Ranking eight arrangements of HeH₃³⁺ at R = 1.5 bohr

Two electrons move in the continuum around fixed charges Z = 2, 1, 1 and 1. In atomic units Ĥ is the sum of h = −∇²/2 − ΣZ/r for each electron and the Coulomb energies among the electrons and among the centres. With R = 1.5, the shapes are:
(a) H(1), He, H(2) and H(3) form a chain with bonds R, bond angles of 120° and a dihedral angle of 0° (Cs)
(b) He, H(1), H(2) and H(3) form a chain with bonds R, bond angles of 120° and a dihedral angle of 0° (Cs)
(c) H(1), He, H(2) and H(3) form a chain with bonds R, bond angles of 120° and a dihedral angle of 180° (Cs)
(d) He, H(1), H(2) and H(3) form a chain with bonds R, bond angles of 120° and a dihedral angle of 180° (Cs)
(e) the bonds He–H(1) and H(2)–H(3) have length R and are perpendicular to each other and to the line between their midpoints, which are R apart (Cs)
(f) the bonds He–H(1) and H(2)–H(3) have length R and are perpendicular to each other and to the line between their midpoints, which are 3R/2 apart (Cs)
(g) two equilateral triangles of side R share the edge H(1)–H(2) and have their tips at He and H(3), with a dihedral angle of 120° (Cs)
(h) two equilateral triangles of side R share the edge He–H(1) and have their tips at H(2) and H(3), with a dihedral angle of 120° (Cs)
How are their lowest singlets and triplets ordered?

Bounds are rounded outwards (lower ones down, upper ones up). Widths come from the printed bounds.

Each shape's own Coulomb energy, and certified bounds on its lowest one-electron levels, are:

shape | centres' energy | lower bounds on the levels of h
(a) | 1/1.5 + 2·2/1.5 + 1/2.598 + 2/2.598 + 1/3 ≈ 4.821 | 1a′ −3.773, 2a′ −2.536, 3a′ −2.210
(b) | 2·1/1.5 + 2/1.5 + 1/2.598 + 2/2.598 + 2/3 ≈ 4.488 | 1a′ −3.469, 2a′ −2.637, 3a′ −2.102
(c) | 1/1.5 + 2·2/1.5 + 1/2.598 + 2/2.598 + 1/3.969 ≈ 4.740 | 1a′ −3.752, 2a′ −2.514, 3a′ −2.075
(d) | 2·1/1.5 + 2/1.5 + 1/2.598 + 2/2.598 + 2/3.969 ≈ 4.325 | 1a′ −3.386, 2a′ −2.603, 3a′ −1.988
(e) | 1/1.5 + 2/1.5 + 2·1/1.837 + 2·2/1.837 ≈ 5.266 | 1a′ −3.864, 2a′ −2.738, 3a′ −2.310
(f) | 1/1.5 + 2/1.5 + 2·1/2.4875 + 2·2/2.4875 ≈ 4.412 | 1a′ −3.528, 2a′ −2.502, 3a′ −2.138
(g) | 3·1/1.5 + 2·2/1.5 + 2/2.25 ≈ 5.556 | 1a′ −3.924, 2a′ −2.875, 1a″ −2.310
(h) | 2·1/1.5 + 3·2/1.5 + 1/2.25 ≈ 5.778 | 1a′ −4.109, 2a′ −2.713, 1a″ −2.504

The electrons' repulsion is positive, so filling those levels gives a lower bound, called bare. Bazley's bound restores part of the repulsion, by the Cauchy–Schwarz inequality 1/r₁₂ ≥ (Q r₁₂ Q)⁻¹ on a set Q of orbital pairs. Correlated Gaussians give the upper bound. If that lies below Bazley's bound ρ on the next level of the same symmetry (or a later one, if several are treated together), their residual, weighted by the inverse kinetic energy, gives a third lower bound (Temple and Lehmann). The lowest singlet has no node and so is totally symmetric, while for other spins the lower bounds are taken over every symmetry and Gaussians are tried in the likeliest. The leading configurations' weights are uncertified. Energies below include the centres' own, unrounded. Each enclosure's width is divided by the difference between the table's highest and lowest upper bounds, and braces group overlapping enclosures.

singlet | lowest found | bare | Bazley | best enclosure | width
(a) | ¹A′ (1a′)² 92% | −2.725 | −1.721 | [−1.636165, −1.636014] | 0.040%
(b) | ¹A′ (1a′)² 81% | −2.450 | −1.533 | [−1.482616, −1.482346] | 0.072%
(c) | ¹A′ (1a′)² 92% | −2.764 | −1.741 | [−1.683474, −1.683347] | 0.034%
(d) | ¹A′ (1a′)² 79% | −2.447 | −1.545 | [−1.498507, −1.498216] | 0.078%
(e) | ¹A′ (1a′)² 91% | −2.463 | −1.510 | [−1.4533972, −1.4533048] | 0.025%
(f) | ¹A′ (1a′)² 87% | −2.644 | −1.677 | [−1.616180, −1.616056] | 0.033%
(g) | ¹A′ (1a′)² 92% | −2.293 | −1.366 | [−1.3105056, −1.3104456] | 0.016%
(h) | ¹A′ (1a′)² 94% | −2.441 | −1.440 | [−1.3821520, −1.3821164] | 0.0095%

So (c) < (a) < (f) < (d) < (b) < (e) < (h) < (g), with (c) the lowest of these by at least 0.047182. Of 28 comparisons with the upper bounds, the bare bounds settle 0, Bazley's 23 and the best 28. Without the centres' energy the order is (h) < (g) < (e) < (a) < (c) < (f) < (b) < (d).

triplet | lowest found | bare | Bazley | best enclosure | width
(a) | ³A′ 1a′ 2a′ 97% | −1.488 | −0.972 | [−0.946069, −0.945445] | 0.079%
(b) | ³A′ 1a′ 2a′ 97% | −1.618 | −1.159 | [−1.147128, −1.146847] | 0.036%
(c) | ³A′ 1a′ 2a′ 97% | −1.526 | −1.002 | [−0.993941, −0.993504] | 0.055%
(d) | ³A′ 1a′ 2a′ 96% | −1.664 | −1.226 | [−1.214980, −1.214749] | 0.029%
(e) | ³A′ 1a′ 2a′ 98% | −1.337 | −0.779 | [−0.764308, −0.764088] | 0.028%
(f) | ³A′ 1a′ 2a′ 98% | −1.618 | −1.167 | [−1.156156, −1.156034] | 0.015%
(g) | ³A′ 1a′ 2a′ 98% | −1.244 | −0.686 | [−0.6701027, −0.6700053] | 0.012%
(h) | ³A′ 1a′ 2a′ 98% | −1.045 | −0.441 | [−0.425401, −0.425202] | 0.025%

So (d) < (f) < (b) < (c) < (a) < (e) < (g) < (h), with (d) the lowest of these by at least 0.058593. Of 28 comparisons with the upper bounds, the bare bounds settle 3, Bazley's 27 and the best 28. Without the centres' energy the order is (g) < (h) < (e) < (a) < (c) < (b) < (f) < (d).